The equation of state of the spinless t–V model on the cross-linked ladder

Spinless fermions move on an infinite one-dimensional lattice with sites A and B in each cell. Each cell's bonds, with the far end's cell offset in brackets, are of three types:
  α (legs): A–A(1), B–B(1), with t = 1, V = 1.5
  β (rungs): A–B, with t = 0.5, V = 0.75
  γ (diagonals): A–B(1), B–A(1), with t = −0.5, V = 0.75
Each site has five bonds.

  H = Σ_bonds [−t T_ij + V n_i n_j],

with T_ij = c†_i c_j + h.c. and n_i = c†_i c_i. Let e(n) be the ground-state energy per site at n fermions per site. What do bounds on it prove about the chemical potential, the charge gap at n = 1/2 and phase separation?

Bounds are rounded outwards (lower ones down, upper ones up), the lines' intercepts down and trial values Φ up. Percentages come from the printed numbers.

Lower bounds come from Anderson's argument. In a symmetry-averaged state equivalent terms have equal means, so one cell of H − μ Σ n_i has the same mean as any cluster operator h with the same total coefficient for each type of term. That mean is at least the lowest level of h over all particle numbers. All sites are equivalent. The coefficients are optimized on the sites A0 B0 A1 B1 A2 B2, and then on A0 B0 A1 B1 A2 B2 A3 B3 A4 B4 A5 B5 A6, in 5 s a point. Sites are named by position, so B1 is site B of cell 1. Upper bounds are from matrix-product states of bond dimension up to 56. The gap between the two is given relative to the energy that the upper bound gains over uncorrelated sites, filled at random.

At n = 1/2, with sites numbered from 1 as listed, the coefficients on six sites, at μ = 2.53, round to
  h = −2(T_13 + T_24 + T_35 + T_46)/4 − 0.06(T_12 + T_56)/2 − 0.44 T_34 + (T_14 + T_23 + T_36 + T_45)/4 + 3(n_1 n_3 + n_2 n_4 + n_3 n_5 + n_4 n_6)/4 + 0.54(n_1 n_2 + n_5 n_6)/2 + 0.21 n_3 n_4 + 1.5(n_1 n_4 + n_2 n_3 + n_3 n_6 + n_4 n_5)/4 − 2.82(n_1 + n_2 + n_5 + n_6)/4 − 2.24(n_3 + n_4)/2.
With 0, 1, 2, … fermions the lowest levels are about 0.00, −1.74, −3.122, −3.126, −3.129, −2.25, 0.19. The proved minimum gives e ≥ [−3.1293 + 2.53]/2 ≥ −0.2997. A separate certificate, not shown, has less rounded coefficients, and its own minimum over all particle numbers gives −0.2981.

The table's other lower bounds, including all those on 13 sites, come from separate certificates that are not shown. Unless stated otherwise, what follows uses the better lower bound in each row. Each certificate holds at every density, as a line of slope μ below e(n).
n | lower bound, 6 sites | lower bound, 13 sites | upper bound | uncorrelated sites | gap | the better bound's line
1/6 | −0.4167 | −0.3338 | −0.3151 | 0.0729 | 4.8% | −0.1905 − 0.86n
1/4 | −0.4805 | −0.3975 | −0.3759 | 0.1641 | 4.0% | −0.2565 − 0.564n
1/3 | −0.5417 | −0.4136 | −0.3908 | 0.2917 | 3.3% | −0.476 + 0.187n
1/2 | −0.2981 | −0.2136 | −0.1829 | 0.6563 | 3.7% | −1.4886 + 2.55n
2/3 | 0.3234 | 0.3823 | 0.4108 | 1.1667 | 3.8% | −2.4937 + 4.314n
3/4 | 0.7203 | 0.7639 | 0.7868 | 1.4766 | 3.3% | −2.7229 + 4.649n
5/6 | 1.1666 | 1.2518 | 1.2700 | 1.8229 | 3.3% | −4.4099 + 6.794n
Exactly, e(0) = 0 and e(1) = 2.625.

Since e is convex, its slopes on either side of n lie between those of any chords to a lower and a higher density. The best chords give:
  n = 1/6: μ ≥ (−0.3338 − 0)/(1/6) ≥ −2.01 and μ ≤ (−0.3759 + 0.3338)/(1/12) ≤ −0.50
  n = 1/4: μ ≥ (−0.3975 + 0.3151)/(1/12) ≥ −0.99 and μ ≤ (−0.3908 + 0.3975)/(1/12) ≤ 0.09
  n = 1/3: μ ≥ (−0.4136 + 0.3759)/(1/12) ≥ −0.46 and μ ≤ (−0.1829 + 0.4136)/(1/6) ≤ 1.39
  n = 1/2: μ ≥ (−0.2136 + 0.3908)/(1/6) ≥ 1.06 and μ ≤ (0.4108 + 0.2136)/(1/6) ≤ 3.75
  n = 2/3: μ ≥ (0.3823 + 0.1829)/(1/6) ≥ 3.39 and μ ≤ (0.7868 − 0.3823)/(1/12) ≤ 4.86
  n = 3/4: μ ≥ (0.7639 − 0.4108)/(1/12) ≥ 4.23 and μ ≤ (1.2700 − 0.7639)/(1/12) ≤ 6.08
  n = 5/6: μ ≥ (1.2518 − 0.7868)/(1/12) ≥ 5.58 and μ ≤ (2.625 − 1.2518)/(1/6) ≤ 8.24
The charge gap at n = 1/2, the jump of the slope, is at most 3.75 − 1.06 = 2.69. Chords cannot show that it is positive.

If two densities coexist, e is linear between them. That rules out these pairs, and any that enclose them:
  0 and 1/4: mixed with weights 1/3 and 2/3, they have energy at least −0.2650, but e(1/6) ≤ −0.3151;
  1/6 and 1/3: mixed with weights 1/2 and 1/2, they have energy at least −0.3737, but e(1/4) ≤ −0.3759;
  1/4 and 1/2: mixed with weights 2/3 and 1/3, they have energy at least −0.3362, but e(1/3) ≤ −0.3908;
  1/3 and 2/3: mixed with weights 1/2 and 1/2, they have energy at least −0.0157, but e(1/2) ≤ −0.1829;
  1/2 and 3/4: mixed with weights 1/3 and 2/3, they have energy at least 0.4380, but e(2/3) ≤ 0.4108;
  2/3 and 5/6: mixed with weights 1/2 and 1/2, they have energy at least 0.8170, but e(3/4) ≤ 0.7868;
  3/4 and 1: mixed with weights 2/3 and 1/3, they have energy at least 1.3842, but e(5/6) ≤ 1.2700.

At a given μ the density minimizes e − μn. A line a + sn and a trial value Φ of e − μn then require a + (s − μ)n ≤ Φ.
  At μ = 0.5 the state with n = 1/3 reaches −0.5574, so n ≥ (−0.5574 + 0.2565)/(−0.564 − 0.5) ≥ 0.28 and n ≤ (−0.5574 + 1.4886)/(2.55 − 0.5) ≤ 0.46.
  At μ = 2 the state with n = 1/2 reaches −1.1829, so n ≥ (−1.1829 + 0.4760)/(0.187 − 2) ≥ 0.38 and n ≤ (−1.1829 + 1.4886)/(2.55 − 2) ≤ 0.56.
  At μ = 3.5 the state with n = 1/2 reaches −1.9329, so n ≥ (−1.9329 + 1.4886)/(2.55 − 3.5) ≥ 0.46 and n ≤ (−1.9329 + 2.7229)/(4.649 − 3.5) ≤ 0.69.
  At μ = 5.5 the state with n = 3/4 reaches −3.3382, so n ≥ (−3.3382 + 2.7229)/(4.649 − 5.5) ≥ 0.72 and n ≤ (−3.3382 + 4.4099)/(6.794 − 5.5) ≤ 0.83.